Heat-bath dynamics of the paths of a 3-state Markov chain

A doubly infinite sequence of the letters a, b, c is a stationary Markov chain, whose transition matrix is [[2,1,1], [2,1,1], [0,3,1]]/4. At rate 1 each site is redrawn given all the others. Bound the generator's gap Δ in equilibrium.

All bounds are rounded outwards (lower ones down, upper ones up). The percentage width comes from the printed bounds, as does the percentage after “at least”, which is rounded down.

Minus the generator is H = Σhᵢ, with projectors hᵢ = 1 − (conditional average over site i). In each context, with a dot for that site, the odds of a:b:c are
2:1:0 in a·a b·a
2:1:3 in a·b b·b
2:1:1 in a·c b·c
0:1:1 in c·b
0:3:1 in c·c
Elsewhere its value is forced.
The moves connect all fillings of 2 or more sites, so only constants are invariant.

Path coupling gives Δ ≥ κ if a one-site difference between two copies always heals faster, by κ, than it spreads. The same update rule extends to forbidden configurations, so the copies may pass through those. The difference heals at rate 1, and spreads at the total variation by which it shifts a neighbour's law. When the site beyond is a, b, c, that is:
difference | left | right | worst total
a/b | 1/2, 1/2, 1/2 | 0, 0, 0 | 1/2
a/c | 1/4, 1/4, 1/4 | 2/3, 1/3, 1/2 | 11/12
b/c | 1/4, 1/4, 1/4 | 2/3, 1/3, 1/2 | 11/12
So κ = 1 − 11/12 = 1/12.

On 2 free sites (in parentheses) between fixed ones, the slowest blocks of H are
a(aa,ab,ba,bb,cb)a (and 1 more with this spectrum): [[4,−2,−2,0,0], [−4,8,0,−1,−3], [−4,0,6,−2,0], [0,−2,−4,9,−3], [0,−2,0,−1,3]]/6, characteristic polynomial x(x − 1)(x − 2)(3x² − 6x + 2), eigenvalues 0, (3 − √3)/3, 1, (3 + √3)/3, 2
a(aa,ab,ac,ba,bb,bc,cb,cc)c (and 1 more with this spectrum): [[10,−3,−3,−4,0,0,0,0], [−6,17,−3,0,−2,0,−6,0], [−6,−3,15,0,0,−3,0,−3], [−8,0,0,14,−3,−3,0,0], [0,−4,0,−6,19,−3,−6,0], [0,0,−6,−6,−3,18,0,−3], [0,−4,0,0,−2,0,9,−3], [0,0,−6,0,0,−3,−9,18]]/12, eigenvalues 0, 1/2, 1 (×2), 3/2, 2 (×3)
c(ba,bb,cb)a: [[2,−2,0], [−4,7,−3], [0,−3,3]]/6, characteristic polynomial x(3x² − 6x + 2), eigenvalues 0, (3 − √3)/3, (3 + √3)/3
c(ba,bb,bc,cb,cc)c: [[2,−1,−1,0,0], [−2,5,−1,−2,0], [−2,−1,4,0,−1], [0,−2,0,3,−1], [0,0,−3,−3,6]]/4, eigenvalues 0, 1/2, 1, 3/2, 2

A short certificate, checked exactly, is M = 0.65{h₁,h₂} + 0.35{h₂,h₃} + {h₁,h₃} + ΣᵢΣ_P aᵢ(P) Pᵢ ≥ 0, where h = ΣP, with one projector P for each context:
context | a₁, a₂, a₃ | 1 − Σa
a·a, b·a | −0.15, 0.55, 0.22 | 0.38
a·b, b·b | 0.37, 0.18, 0.07 | 0.38
a·c | 0.1, 0.4, 0.12 | 0.38
b·c | 0.08, 0.4, 0.14 | 0.38
c·b | 0.33, 0.22, 0.07 | 0.38
c·c | 0.15, 0.35, 0.12 | 0.38
The anticommutators have total weight 1 at each distance up to 2, as in H², and farther terms commute and have products ≥ 0. So the translates of M add up to at most H² − 0.38H, and Δ ≥ 0.38.

The transfer matrix on a, b, c is [[2,1,1], [2,1,1], [0,3,1]]/4. From x²(x − 1) = 0 its top eigenvalue is 1, with left vector (3, 3, 2) and right (1, 1, 1). So P(aa) = 3/16, P(ab) = 3/32, P(ac) = 3/32, P(ba) = 3/16, P(bb) = 3/32, P(bc) = 3/32, P(cb) = 3/16, P(cc) = 1/16.

Upper bounds. A test function Σₓe^(ikx)uₓ gives Δ ≤ f/S, its Dirichlet form over its variance, per site. Below, [w] is 1 where the string w occurs and 0 elsewhere. For u = [a] − [c] at k = 0, f sums probability × rate × |change|² over one direction of each move that contributes: a(b→a)a 3/64 × 2/3 × 1; a(b→a)b 3/128 × 1/3 × 1; a(b→a)c 3/128 × 1/2 × 1; a(c→a)b 9/128 × 1/3 × 4; a(c→a)c 3/128 × 1/2 × 4; a(c→b)b 9/128 × 1/6 × 1; a(c→b)c 3/128 × 1/4 × 1; b(b→a)a 3/64 × 2/3 × 1; b(b→a)b 3/128 × 1/3 × 1; b(b→a)c 3/128 × 1/2 × 1; b(c→a)b 9/128 × 1/3 × 4; b(c→a)c 3/128 × 1/2 × 4; b(c→b)b 9/128 × 1/6 × 1; b(c→b)c 3/128 × 1/4 × 1; c(c→b)b 3/64 × 1/2 × 1; c(c→b)c 1/64 × 3/4 × 1. S is the Fourier sum of the covariances at all distances. The best few distinct bounds from each length of string, with k the best multiple of π/2 or π/3 for each u:
u | mean | covariance at distance 0, 1, … | k | S | f | Δ ≤
[a] | 3/8 | 15/64, 3/64, 0 | 0 | 21/64 | 11/64 | 11/21
[c] | 1/4 | 3/16, 0, 0 | 0 | 3/16 | 9/64 | 3/4
[a] − [b] | 0 | 3/4, 0, 0 | 0 | 3/4 | 35/64 | 35/48
[a] − [c] | 1/8 | 39/64, 9/64, 0 | 0 | 57/64 | 29/64 | 29/57
[aa] | 3/16 | 39/256, 15/256, 3/256 | 0 | 75/256 | 27/128 | 18/25
[cb] | 3/16 | 39/256, −9/256, 0 | π | 57/256 | 45/256 | 15/19
[aaa] | 3/32 | 87/1024, 39/1024, 15/1024 | 0 | 201/1024 | 47/256 | 188/201
[cba] | 3/32 | 87/1024, −9/1024, −9/1024 | π | 87/1024 | 5/64 | 80/87
Optimizing u on 2, 3, 4, 5, 6 sites (5, 13, 34, 89, 233 parameters, 0.3 s) gives Δ ≤ 0.4898, 0.485186, 0.485143, 0.485143, 0.485143.

Lower bounds. Let εₘ be the least nonzero level of m consecutive terms with the worst fixed boundary. Terms more than 1 apart commute, so their products are ≥ 0, and ‖h‖ ≤ 1. Squaring the block and adding its translates, as Knabe did, then gives Δ ≥ (mεₘ − 1)/(m − 1). Gosset and Mozgunov's weights j(m + 1 − j) on the terms give (28/27)(ε₆ − 3/28) at m = 6. More flexibly, a semidefinite program makes Σᵢⱼhᵢhⱼ/(m − |i − j|) − γΣhᵢ/m + Y⊗1 − 1⊗Y ≥ 0 on the block, where Y acts on the excited states of m − 1 terms, within each class of strings that they connect. Over all translates Y cancels and only distant products are missing, so H² ≥ γH and Δ ≥ γ.
m | largest matrix | εₘ ≥ | that boundary | Knabe | Gosset–Mozgunov | unknowns in Y | γ | seconds
2 | 8 | 0.4226 | a…a | none | none | 16 | 0.455 | 0.04
3 | 21 | 0.4226 | a…a | 0.1339 | 0.170 | 155 | 0.48484 | 0.07
4 | 55 | 0.4226 | a…a | 0.230 | 0.265 | 1180 | 0.485141 | 0.6
5 | 144 | 0.4226 | a…a | 0.278 | 0.305 | – | not run | 0.04
6 | 377 | 0.4226 | a…a | 0.307 | 0.327 | – | not run | 0.3

What mattered at m = 4. Each version of that inequality is limited by a worst block state (uncertified), whose products at distance 0, 1, … add up to about the best γ, in units of its energy. With Y = 0 it has ≈0, ≈0, 50, 50% of its energy on successive terms (averaged over degenerate states), whereas Y forces equal shares.
version | % of its energy in the leading contexts | products by distance | γ
Y = 0 | a·a: 25, b·a: 25, a·b: 19, b·b: 19, the rest: 12 | 1.000, −0.770, ≈0, ≈0 | 0.230
no products beyond distance 1 | a·b: 23, b·b: 22, a·a: 14, b·a: 13, the rest: 28 | 1.000, −0.539 | 0.460
full | a·b: 22, b·b: 21, a·a: 13, b·a: 12, the rest: 32 | 1.000, −0.525, 0.010, 0.0001 | 0.485141

So 0.485141 ≤ Δ ≤ 0.485143, a width of under 0.001% of the upper bound. The level ε₆ ≤ 0.4227, with ≈0, ≈0, ≈0, ≈0, 50, 50% of its energy on successive terms (averaged over its degenerate states), lies at least 12% below Δ: the ends put it inside the bulk gap.